Quantum Max Cut on a graph with 8 vertices and 12 edges

On 8 qubits, hᵢⱼ = (1 − SWAPᵢⱼ)/2 projects on a singlet. Bound the top eigenvalue λ of Σ hᵢⱼ over the 12 edges 1–2, 1–4, 2–3, 2–5, 3–4, 4–5, 4–6, 4–7, 4–8, 6–7, 6–8, 7–8.

Bounds are rounded outwards (lower ones down, upper ones up). Percentages come from the printed bounds, and the share of λ that the matching achieves is rounded down.

Any state's score bounds λ from below. A maximum cut, {1,3,5,7,8} | {2,4,6}, misses 4–6, 7–8, and scores 10/2 as a product state. Singlets on the matching 2–5, 4–8, 6–7 leave 1/4 on the other edges, and score 3 + 9/4 = 5.25.

From above, a star of d edges has Σh ≤ (d+1)/2, so the positive parts of 2⟨h⟩ − 1 form a fractional matching. Its dual, yᵢ + yⱼ ≥ 1 with y = 1 on {2,4} and 1/2 on {6,7,8} (0 elsewhere), gives λ ≤ (12 + 3.5)/2 = 7.75.

Squares of Hermitian operators are nonnegative, and expand by h² = h and {hᵢⱼ, hᵢₖ} = (hᵢⱼ + hᵢₖ − hⱼₖ)/2.
  (2 − (h₁₂ + h₂₃ + h₂₅))² = 4 − 2(h₁₂ + h₂₃ + h₂₅) − 0.5(h₁₃ + h₁₅ + h₃₅), weight 57
  (10 − 3(h₁₄ + h₃₄ + h₄₅ + h₄₆ + h₄₇ + h₄₈))² ≤ 100 − 28.5(h₁₄ + h₃₄ + h₄₅ + h₄₆ + h₄₇ + h₄₈) − 4.5(h₆₇ + h₆₈ + h₇₈) (non-edges dropped), weight 4
  (3 − 2(h₆₇ + h₆₈ + h₇₈))² = 9 − 6(h₆₇ + h₆₈ + h₇₈), weight 16
The weighted sum is ≥ 0, with constant 57×4 + 4×100 + 16×9 = 772. Dropping non-edges, each coefficient of −h should reach 114:
  1–2, 2–3, 2–5: 57×2 = 114
  1–4, 3–4, 4–5: 4×28.5 = 114
  4–6, 4–7, 4–8: 4×28.5 = 114
  6–7, 6–8, 7–8: 4×4.5 + 16×6 = 114
So λ ≤ 772/114 < 6.7720.

Diagonalization certifies 6.47299 ≤ λ ≤ 6.47300. Measured from the lower end, the stars are 20% off and these squares 4.6%. At level k of a hierarchy, a semidefinite program finds the best sum of squares of degree-k polynomials in Paulis or swaps:
  Pauli level 1 (8 moments): λ ≤ 9.0001, 39% off
  swap level 1 (31 moments): λ ≤ 6.4854, 0.19% off
  Pauli level 2 (31 moments): λ ≤ 6.47326, 0.0042% off
  swap level 1 plus products of two edges (44 moments): λ ≤ 6.47300, <0.001% off

Uncertified ⟨h⟩ at swap level 1 (in brackets, one of several top eigenstates, symmetrized), for one edge of each symmetry class: 0.67 (0.66) on 1–2, 0.62 (0.62) on 1–4, 0.37 (0.37) on 4–6, 0.50 (0.50) on 6–7.

Total spin 4 scores 0. For each lower total spin S, the top eigenvalue, and its bound from swap level 1 with ⟨hS²⟩ = S(S+1)⟨h⟩ imposed:
  S = 3, irrep [7,1], dimension 8 − 1 = 7: x/2 ≈ 3.581, where x² − 8x + 6 = 0; bound 3.582
  S = 2, irrep [6,2], dimension 28 − 8 = 20: x/2 ≈ 5.447, where x⁴ − 24x³ + 194x² − 612x + 588 = 0; bound 5.461
  S = 1, irrep [5,3], dimension 56 − 28 = 28: x/2 ≈ 6.473, where x³ − 30x² + 292x − 922 = 0; bound 6.475
  S = 0, irrep [4,4], dimension 70 − 56 = 14: 6; bound 6.001
Only S = 1 has a bound reaching λ.

By the printed squares alone, the matching achieves 5.25/6.7720 ≥ 77.5% of λ.